Both bounds from the moments of r₁₂: masses 3/2 and 1 with the repulsion 1/(2r²)

In the 3D continuum, two particles around a fixed centre have, in scaled units,
H = p₁²/3 + p₂²/2 − 1/r₁ − 1/r₂ + V, with V = 1/(2r₁₂²).
Bound the lowest energy E.

Final and intermediate bounds are rounded outwards (lower ones down, upper ones up), with their terms rounded in the safe direction and Δ down. Gaps come from the printed bounds.

1. The bare state. Without V the ground state is φ = exp(−3r₁/2 − r₂), at −5/4, and the next level is 3/8 higher. That alone gives E ≥ −1.25. Convolving the two clouds gives u = r₁₂ the density −(20.736u − 12.96u²)e^(−2u) + (20.736u + 8.64u²)e^(−3u), so
⟨1/u²⟩ = 9.36 − 20.736·ln(3/2) ≈ 0.952276, ⟨1/u⟩ = 0.744, ⟨u⟩ = 1.852, ⟨u²⟩ = 13/3, ⟨u³⟩ = 27491/2250, ⟨u⁴⟩ = 725/18, ⟨u⁵⟩ = 410329/2700, ⟨u⁶⟩ = 52325/81.

2. Lower bounds. For any f(u), write ⟨f⟩φ as fφ plus a part orthogonal to φ. A state's overlap with the first is limited by its ⟨V⟩, and with the second by its excitation energy, through Cauchy–Schwarz. So E ≥ −5/4 + Δ whenever 0 < Δ < 3/8 and ⟨f⟩²/Δ ≥ ⟨f²/V⟩ + Var f/(3/8 − Δ).
f = 1 is Bazley's choice: ⟨1/V⟩ ≤ 8.6667 allows Δ = 0.1153, so E ≥ −1.1347.
f = 1 − 0.21u: f² = 1 − 0.42u + 0.0441u², ⟨f⟩ ≥ 0.61108, ⟨f²/V⟩ ≤ 1.9559 and Var f ≤ 0.03985. As 0.61108²/0.1733 ≥ 1.9559 + 0.03985/(3/8 − 0.1733), E ≥ −1.0767.
f = 1 − 0.37u + 0.036u²: f² = 1 − 0.74u + 0.2089u² − 0.02664u³ + 0.001296u⁴, ⟨f⟩ ≥ 0.47076, ⟨f²/V⟩ ≤ 0.98900 and Var f ≤ 0.03985. As 0.47076²/0.1848 ≥ 0.98900 + 0.03985/(3/8 − 0.1848), E ≥ −1.0652.

3. Upper bounds. The trial state g(u)φ lies ⟨(5/6)g′² + Vg²⟩/⟨g²⟩ above −5/4.
g = 1: E ≤ −5/4 + 0.47614 ≤ −0.7738.
g = 1 + 1.3u: g² = 1 + 2.6u + 1.69u² and g′² = 1.69, so E ≤ −5/4 + (1.409 + 2.2884)/13.138 ≤ −0.9685.
A quadratic term would gain less than 0.0008 (uncertified).

Result: −1.0652 ≤ E ≤ −0.9685. Relative to the trial energy's rise above step 1, 0.2815, the gaps are 59.0% (constant f), 38.4% (linear f) and 34.4% (quadratic f).

Second case. Two particles around a fixed centre have, in scaled units,
H = p₁²/3 + p₂²/2 − 1/r₁ − 1/r₂ + V, with V = 1/(3r₁₂²).

1. The bare state. As in the last case.

2. Lower bounds. Now E ≥ −5/4 + Δ whenever 0 < Δ < 3/8 and ⟨f⟩²/Δ ≥ ⟨f²/V⟩ + Var f/(3/8 − Δ).
f = 1 is Bazley's choice: ⟨1/V⟩ ≤ 13 allows Δ = 0.0769, so E ≥ −1.1731.
f = 1 − 0.22u: f² = 1 − 0.44u + 0.0484u², ⟨f⟩ ≥ 0.59256, ⟨f²/V⟩ ≤ 2.7203 and Var f ≤ 0.04373. As 0.59256²/0.1213 ≥ 2.7203 + 0.04373/(3/8 − 0.1213), E ≥ −1.1287.
f = 1 − 0.42u + 0.045u²: f² = 1 − 0.84u + 0.2664u² − 0.0378u³ + 0.002025u⁴, ⟨f⟩ ≥ 0.41716, ⟨f²/V⟩ ≤ 1.0907 and Var f ≤ 0.04442. As 0.41716²/0.1362 ≥ 1.0907 + 0.04442/(3/8 − 0.1362), E ≥ −1.1138.

3. Upper bounds. The trial state g(u)φ lies ⟨(5/6)g′² + Vg²⟩/⟨g²⟩ above −5/4.
g = 1: E ≤ −5/4 + 0.31743 ≤ −0.9325.
g = 1 + 0.7u: g² = 1 + 1.4u + 0.49u² and g′² = 0.49, so E ≤ −5/4 + (0.4084 + 0.82796)/5.7161 ≤ −1.0337.
g = 1 + 0.8u − 0.04u²: g² = 1 + 1.6u + 0.56u² − 0.064u³ + 0.0016u⁴ and g′² = 0.64 − 0.128u + 0.0064u², so E ≤ −5/4 + (0.3589 + 0.86370)/5.6723 ≤ −1.0344.

Result: −1.1138 ≤ E ≤ −1.0344. Relative to the trial energy's rise above step 1, 0.2156, the gaps are 64.3% (constant f), 43.7% (linear f) and 36.8% (quadratic f).

Third case. Two particles around a fixed centre have, in scaled units,
H = p₁²/3 + p₂²/2 − 1/r₁ − 1/r₂ + V, with V = 1/(4r₁₂²).

1. The bare state. As in the last case.

2. Lower bounds. Now E ≥ −5/4 + Δ whenever 0 < Δ < 3/8 and ⟨f⟩²/Δ ≥ ⟨f²/V⟩ + Var f/(3/8 − Δ).
f = 1 is Bazley's choice: ⟨1/V⟩ ≤ 17.334 allows Δ = 0.0576, so E ≥ −1.1924.
f = 1 − 0.23u: f² = 1 − 0.46u + 0.0529u², ⟨f⟩ ≥ 0.57404, ⟨f²/V⟩ ≤ 3.3746 and Var f ≤ 0.04780. As 0.57404²/0.0929 ≥ 3.3746 + 0.04780/(3/8 − 0.0929), E ≥ −1.1571.
f = 1 − 0.43u + 0.046u²: f² = 1 − 0.86u + 0.2769u² − 0.03956u³ + 0.002116u⁴, ⟨f⟩ ≥ 0.40297, ⟨f²/V⟩ ≤ 1.3337 and Var f ≤ 0.04667. As 0.40297²/0.1076 ≥ 1.3337 + 0.04667/(3/8 − 0.1076), E ≥ −1.1424.

3. Upper bounds. The trial state g(u)φ lies ⟨(5/6)g′² + Vg²⟩/⟨g²⟩ above −5/4.
g = 1: E ≤ −5/4 + 0.23807 ≤ −1.0119.
g = 1 + 0.44u: g² = 1 + 0.88u + 0.1936u² and g′² = 0.1936, so E ≤ −5/4 + (0.1614 + 0.45015)/3.4686 = −2069/1927 ≤ −1.0736.
g = 1 + 0.6u − 0.04u²: g² = 1 + 1.2u + 0.28u² − 0.048u³ + 0.0016u⁴ and g′² = 0.36 − 0.096u + 0.0064u², so E ≤ −5/4 + (0.1750 + 0.51078)/3.9137 ≤ −1.0747.

Result: −1.1424 ≤ E ≤ −1.0747. Relative to the trial energy's rise above step 1, 0.1753, the gaps are 67.1% (constant f), 47.0% (linear f) and 38.6% (quadratic f).